Choosing moments to bound the energy of a C₁₂H₁₂ hydrocarbon with one square in the Pariser–Parr–Pople model

The molecule is C₁₂H₁₂, with the SMILES C=CC=C(C=C)C=C1C=CC1=C. Its 12 carbons, numbered in that order, have one π orbital each, and the 12 bonds are 1–2–3–4–5–6, 7–8–9–10–11–12, 4–7 and 8–11. The Hamiltonian is H = −Σ tᵢⱼhᵢⱼ + U Σ nᵢ↑nᵢ↓ + Σ Vᵢⱼ(nᵢ − 1)(nⱼ − 1), where hᵢⱼ = Σσ (c†ᵢσ cⱼσ + h.c.) hops along a bond. The hopping tᵢⱼ is 2.2 eV on 2–3, 4–5, 4–7, 8–9, 8–11 and 10–11, and 2.6 eV on the other bonds, with U = 11.26 eV. The geometry is idealized as flat, with bonds of 1.4 Å, regular rings, radial bonds from the rings and 120° angles in the chains; 1–2–3–4, 2–3–4–5, 7–4–5–6, 3–4–7–8 and 4–7–8–11 are trans. The last sum has each pair of atoms once. At r Å apart, Vᵢⱼ is Ohno's form U/√(1 + (Ur/14.4)²) rounded to 0.01 eV, which at the shortest distances gives 7.59 eV at 1.40 Å, 6.11 eV at 1.98 Å and 5.25 eV at 2.425 Å.

E₀ is the lowest energy of this finite lattice model with 12 π electrons. Which of nine families of constraints raise a lower bound on it most cheaply?

Bounds are rounded outwards (lower ones down, upper ones up), and in the table of candidates, shares between 1.5% and 2% are rounded down. Unless stated otherwise, gaps and percentages come from the printed numbers.

The Hückel levels are ±5.452, ±4.564, ±3.140, ±2.276, ±1.733 and ±1.002 eV, so 12 free electrons close a shell below a gap of 2.004 eV, at a total of −36.33 eV. With the interaction, the best determinant found, which breaks spin symmetry with |n↑ − n↓| up to 0.25, gives E₀ ≤ −24.122 eV, and a Lanczos vector of spin 0 over 853,776 determinants gives E₀ ≤ −26.076 eV. Their difference, 1.954 eV, serves as the correlation energy.

A ground state makes the matrix ⟨A†B⟩ positive semidefinite for A, B in any list of operators, and has ⟨A†(Σnᵢ − 12)⟩ = 0, so the least ⟨H⟩ under these conditions is a lower bound. The first list has 1, cᵢσ, nᵢ, nᵢ↑nᵢ↓, cᵢ↑cᵢ↓, the spins Sᵢ and their adjoints. Averaging over spin rotations and particle–hole conjugation leaves 312 unknown moments, and the bound is −36.335 eV, which up to rounding is no better than dropping the interaction. No state has the optimal moments found. They make atom 11 empty, single and double with probabilities p₀ = 0.000, p₁ = 1.000 and p₂ = 0.000, for which Cauchy–Schwarz limits √(⟨h₈,₁₁⟩² + ⟨h₁₀,₁₁⟩² + ⟨h₁₁,₁₂⟩²) to √(8p₁)(√p₀ + √p₂) = 0.00, yet they have √(0.582² + 0.665² + 1.793²) = 2.00.

At atom 4 the equations of motion are
  [c₄↑, H] = −2.6c₃↑ − 2.2c₅↑ − 2.2c₇↑ + 11.26n₄↓c₄↑ + φc₄↑,
  [n₄↓c₄↑, H] = 11.26n₄↓c₄↑ + φn₄↓c₄↑ − 2.6(n₄↓c₃↑ − S⁻₄c₃↓ + c†₃↓c₄↑c₄↓) − 2.2(n₄↓c₅↑ − S⁻₄c₅↓ + c†₅↓c₄↑c₄↓) − 2.2(n₄↓c₇↑ − S⁻₄c₇↓ + c†₇↓c₄↑c₄↓),
where φ = 7.59(n₃ − 1) + 7.59(n₅ − 1) + 7.59(n₇ − 1) + 5.25(n₂ − 1) + … is the potential of the other atoms.
They suggest some of these nine candidates, each taken together with adjoints, spin-rotated images and i ↔ j:
- Hubbard operators: nᵢ↓cᵢ↑ on the 12 atoms
- bond hops: c†ᵢσ cⱼσ′ on the 12 bonds
- spin-dressed electrons: Sᶻᵢcⱼ↑ + S⁻ᵢcⱼ↓ on the 12 bonds
- pair-dressed holes: c†ⱼ↓cᵢ↑cᵢ↓ on the 12 bonds
- spin-3/2 operators: S⁺ᵢcⱼ↓ on the 12 bonds
- spin twists: Sᵢ×Sⱼ on the 12 bonds
- distant pair dressings: c†ₖ↓cᵢ↑cᵢ↓ on the 13 pairs i, k two bonds apart
- two-site density matrices: ρ ⪰ 0 on the 12 bonds
- three-site density matrices: ρ ⪰ 0 on the 15 connected triples

Each round tries every candidate left. The table gives the share of the remaining gap that it closes, and in brackets the moments that it adds. Of those that close at least 2% and a third of the round's largest share, the best per added moment is kept. A row ends when its family is kept. We stop after six rounds. Figures for sets whose bounds aren't printed use unrounded values.

candidate | round 1 | round 2 | round 3 | round 4 | round 5 | round 6
Hubbard operators | 60% (96) | 44% (84)
bond hops | 83% (367) | 75% (367) | 66% (367)
spin-dressed electrons | 0% (249) | 32% (237) | 15% (357) | 26% (342)
pair-dressed holes | 40% (222) | 17% (222) | 2% (342) | 9% (312) | 23% (546) | 15% (486)
spin-3/2 operators | 0% (159) | 1% (147) | 0% (147) | 0% (132) | 2% (102) | 0% (102)
spin twists | 0% (66) | 3% (66) | 0% (66) | 4% (198) | 4% (168) | 1.8% (153)
distant pair dressings | 0% (298) | 1% (298) | 5% (428) | 5% (428) | 5% (684) | 5% (624)
two-site density matrices | 32% (12)
three-site density matrices | 61% (548) | 43% (536) | 36% (510) | 29% (435) | 34% (375)

round | added | moments | largest block | seconds for the kept set | E₀ ≥ | gap/correlation energy
1 | two-site density matrices | 324 | 13 | 0.2 | −33.018 | 355%
2 | Hubbard operators | 408 | 24 | 0.3 | −29.979 | 200%
3 | bond hops | 775 | 25 | 0.8 | −27.390 | 67%
4 | spin-dressed electrons | 1117 | 48 | 1.4 | −27.048 | 50%
5 | three-site density matrices | 1492 | 48 | 4.3 | −26.719 | 33%
6 | pair-dressed holes | 1978 | 72 | 6.5 | −26.624 | 28%

The spin-dressed electrons work together with the two-site density matrices: they raise the bound by under 0.001 eV in round 1, but by 2.189 eV in round 2. Once the Hubbard operators are in, the gain from pair-dressed holes falls from 1.181 eV to 0.084 eV. Leaving one family out of the final set multiplies its gap by 1.00 (two-site density matrices), 1.14 (Hubbard operators), 3.6 (bond hops), 1.62 (spin-dressed electrons), 1.36 (three-site density matrices) and 1.17 (pair-dressed holes).

Here are some uncertified moments of the optima found, beside the trial state's. Spin correlations are left out where the energy needn't fix them yet.

moment | round 1 | round 2 | round 6 | trial state
⟨n₁↑n₁↓⟩ | 0.095 | 0.159 | 0.159 | 0.163
⟨n₂↑n₂↓⟩ | 0.095 | 0.190 | 0.183 | 0.184
⟨n₃↑n₃↓⟩ | 0.058 | 0.189 | 0.174 | 0.179
⟨n₄↑n₄↓⟩ | 0.060 | 0.208 | 0.195 | 0.194
⟨n₅↑n₅↓⟩ | 0.113 | 0.190 | 0.183 | 0.183
⟨h₁₂⟩ | 1.564 | 1.692 | 1.709 | 1.754
⟨h₂₃⟩ | 1.195 | 0.913 | 0.770 | 0.696
⟨h₃₄⟩ | 1.279 | 1.454 | 1.499 | 1.560
⟨h₄₅⟩ | 1.015 | 0.766 | 0.688 | 0.637
⟨h₄₇⟩ | 0.933 | 0.869 | 0.774 | 0.675
⟨S₁·S₂⟩ | – | – | −0.423 | −0.437
⟨S₂·S₃⟩ | – | – | −0.109 | −0.080
⟨S₃·S₄⟩ | – | – | −0.335 | −0.348
⟨S₄·S₅⟩ | – | – | −0.077 | −0.064

The mean occupations per one-electron orbital, each rounded on its own, are:

level | round 1 | round 2 | round 6 | trial state
−5.452 | 1.994 | 1.996 | 1.978 | 1.973
−4.564 | 1.996 | 1.992 | 1.971 | 1.964
−3.140 | 1.966 | 1.976 | 1.942 | 1.937
−2.276 | 1.989 | 1.962 | 1.931 | 1.926
−1.733 | 1.978 | 1.911 | 1.910 | 1.904
−1.002 | 1.959 | 1.859 | 1.839 | 1.853
1.002 | 0.041 | 0.141 | 0.161 | 0.147
1.733 | 0.022 | 0.089 | 0.090 | 0.096
2.276 | 0.011 | 0.038 | 0.069 | 0.074
3.140 | 0.034 | 0.024 | 0.058 | 0.063
4.564 | 0.004 | 0.008 | 0.029 | 0.036
5.452 | 0.006 | 0.004 | 0.022 | 0.027

With the multipliers checked in interval arithmetic, the families kept give −26.624 ≤ E₀ ≤ −26.076 eV.